Density-matrix bounds for diazomethane (H₂CNN) as the orbital space grows

The model geometry is planar C2v, with these bond lengths in Å: C–N1 1.29; N1–N2 1.14; each C–H 1.08. Angles: C–N1–N2 180°, H1–C–N1 118°. H(M) is the Coulomb Hamiltonian of 10 electrons in the 5 highest filled orbitals of restricted Hartree–Fock/cc-pVDZ and the first M − 5 of their MP2 natural virtual orbitals, with 6 inner orbitals (6 a₁) kept full. This finite model is defined by its integrals in double precision, and its lower bounds say nothing about the continuum.

Orbitals (C2v labels; main atomic weights; outer means beyond the valence shells):
1 (b₂): σ(C–H); N1 2p 37%, C 2p 33%
2 (b₁): π(C–N1, N1–N2); N1 2p 54%, N2 2p 35%
3 (a₁): on N2; N2 2p 47%, N2 2s 34%
4 (b₂): mixed; N 2p 51%, H 1s 25%
5 (b₁): mixed π; C 2p 58%, N2 2p 37%
6 (b₁): π*(C–N1, N1–N2); N1 2p 42%, C 2p 29%
7 (b₂): in-plane π*(N1–N2); N2 2p 61%, N1 2p 36%
8 (a₁): partly outer
9 (b₂): σ*(C–H); H 1s 51%, C 2p 37%, non-valence 11%
10 (b₁): outer C p
11 (a₁): partly outer

E(M) is its lowest singlet eigenvalue, in millihartree (mEh) from the Hartree–Fock determinant Φ, at −147.8576 hartree. How tight are the lower bounds at M = 6, 7, 8, 9, 10 and 11, and does a bound for one space hold in the next?

Energy bounds are rounded outwards (lower ones down, upper ones up), and the tabulated MP2, CCSD and CCSD(T) energies towards E. The gaps and percentages that follow come from the printed numbers, and are rounded up where marked ≤.

⟨H⟩ is linear in the one- and two-electron density matrices (the moments), so its minimum under conditions that every state obeys is a lower bound, here certified in interval arithmetic. The minimizing moments are called the optimum. With annihilators a, occupations n = a†a and their total N, ⟨B†B⟩ ≥ 0 for any linear combination B of monomials aa (D), a†a† (Q) or a†a (G). For aaa (T1) or a†aa (T2), the three-electron terms cancel in ⟨B†B + BB†⟩ ≥ 0. The moments are spin-invariant, and obey the sum rules ⟨X(N − 10)⟩ = ⟨XS_z⟩ = 0 for X = 1 or a†a.

The MP2 occupations of orbitals 6 to 11 are 0.067, 0.051, 0.015, 0.0096, 0.0074, 0.0067. Full CI gives the trial states Ψ, which are numerically exact.
M | determinants | totally symmetric singlet functions | distinct moments | E ≤
6 | C(6,5)² = 36 | 10 | 135 | −31.7725
7 | C(7,5)² = 441 | 69 | 239 | −90.706
8 | C(8,5)² = 3,136 | 326 | 337 | −113.033
9 | C(9,5)² = 15,876 | 1,408 | 534 | −122.505
10 | C(10,5)² = 63,504 | 5,068 | 806 | −132.622
11 | C(11,5)² = 213,444 | 15,512 | 1,081 | −138.308

Lower bounds, each with its gap over the correlation energy −E(M) and its seconds:
M | DQ | DQG | DQG+T1 | DQG+T1+T2
6 | −31.7726 (≤ 0.00032%, 0.06) | −31.7726 (≤ 0.00032%, 0.1) | −31.7726 (≤ 0.00032%, 0.2) | −31.7726 (≤ 0.00032%, 0.5)
7 | −300 (231%, 0.1) | −95.09 (4.8%, 0.2) | −94.31 (4.0%, 0.4) | −91.228 (0.58%, 1.9)
8 | −572 (406%, 0.2) | −119.87 (6.0%, 0.3) | −117.32 (3.8%, 0.8) | −113.644 (0.54%, 3.9)
9 | −782 (538%, 0.2) | −136.59 (11%, 0.5) | −129.21 (5.5%, 1.1) | −123.378 (0.71%, 8.2)
10 | −1246 (840%, 0.6) | −149.45 (13%, 0.9) | −140.93 (6.3%, 2.3) | −133.628 (0.76%, 19)
11 | −1368 (889%, 1) | −162.1 (17%, 1.5) | −151.23 (9.3%, 4.4) | −139.513 (0.87%, 46)
At M = 6 there are only two holes, for which Q is exact.

At M = 7 (moments are uncertified), the DQG optimum violates T1, for example on orbitals 2 [π(C–N1, N1–N2)], 5 [mixed π] and 6 [π*(C–N1, N1–N2)]. Take B₁ = a₅↓a₅↑a₂↑ and B₂ = a₆↓a₆↑a₂↑ (braces are anticommutators).
rounded mean of | Ψ | DQG
{B₁†, B₁} = n₂↑n₅↑n₅↓ + (1−n₂↑)(1−n₅↑)(1−n₅↓) = 1 − n₂↑ − n₅↑ − n₅↓ + n₂↑n₅↑ + n₂↑n₅↓ + n₅↑n₅↓ | 0.9521 | 0.9511
{B₂†, B₂} = n₂↑n₆↑n₆↓ + (1−n₂↑)(1−n₆↑)(1−n₆↓) | 0.0246 | 0.0232
{B₁†, B₂} = [n₂↑ + (1−n₂↑)]a†₅↑a†₅↓a₆↓a₆↑ = a†₅↑a†₅↓a₆↓a₆↑ | −0.1466 | −0.1528
In the last column the cross term's size exceeds the Cauchy–Schwarz limit √(0.9511×0.0232) = 0.1485. For B = B₁ + 6B₂, ⟨B†B + BB†⟩ = 0.9511 + 36×0.0232 − 12×0.1528 = −0.0473, against 0.0785 in Ψ. Alone, this 2×2 block gives E ≥ −95.06, closing 0.7% of the gap.

At M = 7, the DQG optimum violates T2, for example on orbitals 2 [π(C–N1, N1–N2)], 5 [mixed π] and 6 [π*(C–N1, N1–N2)]. Take B₁ = a†₆↓a₅↑a₂↑ and B₂ = a†₅↓a₆↑a₂↑.
rounded mean of | Ψ | DQG
{B₁†, B₁} = n₂↑n₅↑(1−n₆↓) + (1−n₂↑)(1−n₅↑)n₆↓ = n₆↓ + n₂↑n₅↑ − n₂↑n₆↓ − n₅↑n₆↓ | 0.9435 | 0.9442
{B₂†, B₂} = n₂↑(1−n₅↓)n₆↑ + (1−n₂↑)n₅↓(1−n₆↑) | 0.0239 | 0.0240
{B₁†, B₂} = −[n₂↑ + (1−n₂↑)]a†₅↑a†₅↓a₆↓a₆↑ = −a†₅↑a†₅↓a₆↓a₆↑ | 0.1466 | 0.1528
In the last column the cross term's size exceeds the Cauchy–Schwarz limit √(0.9442×0.0240) = 0.1505. For B = B₁ − 6B₂, ⟨B†B + BB†⟩ = 0.9442 + 36×0.0240 − 12×0.1528 = −0.0254, against 0.0447 in Ψ. Alone, this 2×2 block gives E ≥ −95.06, closing 0.7% of the gap.

At M = 8, the DQG optimum violates T2, for example on orbitals 3 [on N2], 4 [mixed], 7 [in-plane π*(N1–N2)] and 8 [partly outer]. Take B₁ = a†₃↓a₇↑a₃↑ and B₂ = a†₄↓a₈↑a₃↑.
rounded mean of | Ψ | DQG
{B₁†, B₁} = n₃↑(1−n₃↓)n₇↑ + (1−n₃↑)n₃↓(1−n₇↑) = n₃↓ − n₃↑n₃↓ + n₃↑n₇↑ − n₃↓n₇↑ | 0.0043 | 0.0031
{B₂†, B₂} = n₃↑(1−n₄↓)n₈↑ + (1−n₃↑)n₄↓(1−n₈↑) | 0.0022 | 0.0004
{B₁†, B₂} = −[n₃↑ + (1−n₃↑)]a†₄↓a†₇↑a₈↑a₃↓ = −a†₄↓a†₇↑a₈↑a₃↓ | −0.0012 | −0.0026
In the last column the cross term's size exceeds the Cauchy–Schwarz limit √(0.0031×0.0004) = 0.0011. For B = B₁ + B₂, ⟨B†B + BB†⟩ = 0.0031 + 0.0004 − 2×0.0026 = −0.0017, against 0.0041 in Ψ. Alone, this 2×2 block gives E ≥ −119.78, closing 1.3% of the gap.

At M = 9, the DQG optimum violates T2, for example on orbitals 1 [σ(C–H)], 2 [π(C–N1, N1–N2)], 6 [π*(C–N1, N1–N2)], 7 [in-plane π*(N1–N2)] and 9 [σ*(C–H)]. Take B₁ = a†₂↓a₉↑a₇↑ and B₂ = a†₆↓a₉↑a₁↑.
rounded mean of | Ψ | DQG
{B₁†, B₁} = (1−n₂↓)n₇↑n₉↑ + n₂↓(1−n₇↑)(1−n₉↑) = n₂↓ − n₂↓n₇↑ − n₂↓n₉↑ + n₇↑n₉↑ | 0.9520 | 0.9474
{B₂†, B₂} = n₁↑(1−n₆↓)n₉↑ + (1−n₁↑)n₆↓(1−n₉↑) | 0.0046 | 0.0004
{B₁†, B₂} = [n₉↑ + (1−n₉↑)]a†₆↓a†₇↑a₂↓a₁↑ = a†₆↓a†₇↑a₂↓a₁↑ | 0.0432 | 0.0496
In the last column the cross term's size exceeds the Cauchy–Schwarz limit √(0.9474×0.0004) = 0.0195. For B = B₁ − 13B₂, ⟨B†B + BB†⟩ = 0.9474 + 169×0.0004 − 26×0.0496 = −0.2746, against 0.6062 in Ψ. Alone, this 2×2 block gives E ≥ −136.49, closing 0.7% of the gap.

The best bounds enclose the fall in E at each step. The last two columns name the first trial state that lies below the smaller space's lower bound.
step | at least | at most | undercuts DQG | undercuts DQ
6 → 7 | −31.7726 − (−90.706) = 58.9334 | −31.7725 − (−91.228) = 59.4555 | M = 7 | M = 7
7 → 8 | −91.228 − (−113.033) = 21.805 | −90.706 − (−113.644) = 22.938 | M = 8 | none here
8 → 9 | −113.644 − (−122.505) = 8.861 | −113.033 − (−123.378) = 10.345 | M = 9 | none here
9 → 10 | −123.378 − (−132.622) = 9.244 | −122.505 − (−133.628) = 11.123 | M = 11 | none here
10 → 11 | −133.628 − (−138.308) = 4.68 | −132.622 − (−139.513) = 6.891 | none here | none here
So a bound does not carry over: the best one for M = 6, 7, 8, 9 or 10 is provably false in the next space.

Floating-point approximations, and the side of E(M) on which the bounds put them:
M | MP2 | CCSD | CCSD(T)
6 | −21.6 above | −31.7726 undecided | −31.7726 undecided
7 | −71.5 above | −88.0 above | −89.71 above
8 | −100.4 above | −109.8 above | −111.88 above
9 | −109.0 above | −119.2 above | −121.32 above
10 | −119.9 above | −129.2 above | −131.41 above
11 | −124.9 above | −134.7 above | −137.06 above
With all 41 virtual orbitals, MP2 gives −250.3.